A four-state model of the C3–C4 π bond order in [4]radialene, bounded by hand

[4]Radialene, C₈H₈, is the planar ring C(CH₂)–C(CH₂)–C(CH₂)–C(CH₂), numbered 1 to 4 in that order, with C5 on C1, C6 on C2, C7 on C3 and C8 on C4. The ring atoms lie on a circle in the yz plane, with z pointing from its centre to C1 and numbers increasing from +z towards +y, and outside bonds are radial (120° angles within substituents). Its bonds, and their symmetric copies, are C1–C2 = 1.50, C1–C5 = 1.34 and C–H = 1.09 Å. Take the Coulomb Hamiltonian Ĥ of 8 π electrons (48 more are frozen) in 8 orbitals: π₁² π₂² π₃² π₄² of Hartree–Fock (RHF) in cc-pVDZ, and the 4 virtual π combinations closest to the STO-3G space. A is the C3–C4 π bond order, ½(u†v + v†u) summed over spin, for their atomic p_x orbitals u and v, averaged over its D₂h images. Atomic orbitals are the valence STO-3G functions, projected on the active orbitals and Löwdin-orthogonalized.

Keep only the RHF determinant Φ and the normalized parts π₄² → π₅² of ĤΦ, π₁ → π₅ of AΦ and π₂ π₄ → π₅ π₆ of ĤΦ. In that order, rounding defines a finite model. With rows separated by semicolons, the energy above Φ's, in 0.01 Eh, is
H = [0, 5, 0, 7; 5, 52, 4, −13; 0, 4, 49, 2; 7, −13, 2, 82],
and A = 0.2549 + 0.01B, with
B = [0, 0, 15, 0; 0, 25, 0, 0; 15, 0, −13, 0; 0, 0, 0, 12].
Enclose ⟨B⟩ in the lowest eigenvector ψ of H, whose eigenvalue is E₀. Bounds are rounded outwards.

The bounds on s² and 2sΔ, and the second proof's energy U, are rounded up before they are used. Widths and the percentage come from the printed numbers.

Without its first row and column, H has Gershgorin discs that start at 52 − 4 − 13 = 35, 49 − 4 − 2 = 43 and 82 − 13 − 2 = 67. By interlacing, its second eigenvalue is at least β = 35. The discs of B give −28 ≤ B ≤ 25. A trial vector with mean energy U and variance σ² is within an angle of ψ whose sine s obeys s² ≤ σ²/(σ² + (β − U)²). If B has mean b and variance Δ² in it, splitting ψ along and across it gives b − 2sΔ − s²(b + 28) ≤ ⟨B⟩ ≤ b + 2sΔ + s²(25 − b).

Φ itself has U = b = 0, σ² = 5² + 7² = 74 and Δ² = 15² = 225. So s² ≤ 74/(74 + 35²) ≈ 0.0570, 2sΔ ≤ 7.17, and ⟨B⟩ lies in [−9, 9].

First-order perturbation theory gives (1, −5/52, 0/49, −7/82), and 20 times that rounds to v = (20, −2, 0, −2). Then v·v = 408, Hv = (−24, 22, −12, 2) and Bv = (0, −50, 300, −24), so U = −528/408 ≈ −1.29412, σ² = 1208/408 − U² ≈ 1.2860, b = 148/408 ≈ 0.363 and Δ² = 93076/408 − b² ≈ 228.0. So s² ≤ 1.2860/(1.2860 + 36.294²) ≈ 0.000976, 2sΔ ≤ 0.944, and ⟨B⟩ lies in [−0.7, 1.4].

Correcting each entry but the first by its residual over H_ii − U gives (20, −2 − 19.4/53.3, 12/50.3, −2 + 0.6/83.3), and 5 times that rounds to v = (100, −12, 1, −10). Then v·v = 10245, Hv = (−130, 10, −19, 38) and Bv = (15, −300, 1487, −120), so U = −13519/10245 ≈ −1.3195705, σ² = 18805/10245 − U² ≈ 0.094263, b = 7787/10245 ≈ 0.760 and Δ² = 2315794/10245 − b² ≈ 225.5. So s² ≤ 0.094263/(0.094263 + 36.32²) ≈ 7.15×10⁻⁵, 2sΔ ≤ 0.254, and ⟨B⟩ lies in [0.50, 1.02].

A second proof needs no gap. If H + λB − L is positive, its mean in ψ gives λ⟨B⟩ ≥ L − E₀ ≥ L − U, with U = −1.3195 from the last v. Each L is just under the lowest eigenvalue of H + λB, found numerically, at the best of 12 round λ of each sign. For λ = 0.02 and L = −1.3055 that matrix is [1.3055, 5, 0.3, 7; 5, 53.8055, 4, −13; 0.3, 4, 50.0455, 2; 7, −13, 2, 83.5455]. Eliminating from the last row up, exactly but shown rounded, leaves [0.71899, 6.08923, 0.13243; 6.08923, 51.78265, 4.31121; 0.13243, 4.31121, 49.99762], then [0.71864, 6.07781; 6.07781, 51.4109], and finally 0.71864 − 6.07781²/51.4109 ≈ 0.0001. All pivots are positive, so ⟨B⟩ ≥ (−1.3055 + 1.3195)/0.02 = 0.7.

For λ = −0.02 and L = −1.3403 that matrix is [1.3403, 5, −0.3, 7; 5, 52.8403, 4, −13; −0.3, 4, 50.6003, 2; 7, −13, 2, 83.1003]. Eliminating from the last row up, exactly but shown rounded, leaves [0.75065, 6.09506, −0.46847; 6.09506, 50.80661, 4.31287; −0.46847, 4.31287, 50.55217], then [0.74631, 6.13503; 6.13503, 50.43866], and finally 0.74631 − 6.13503²/50.43866 ≈ 8×10⁻⁵. All pivots are positive, so ⟨B⟩ ≤ (−1.3403 + 1.3195)/(−0.02) = 1.04.

The second proof's interval is 1.5 times narrower than the first proof's best. Together they put ⟨B⟩ in [0.7, 1.02], and this model's ⟨A⟩ in [0.2619, 0.2651]. Diagonalization (uncertified) gives E₀ = −1.3209, a second eigenvalue of 44.2 against β = 35, and ⟨B⟩ = 0.871, of whose size the width is 37%. With all ¹Ag states of these orbitals, ⟨A⟩ would be 0.245; the bounds cover neither the truncation nor the rounding.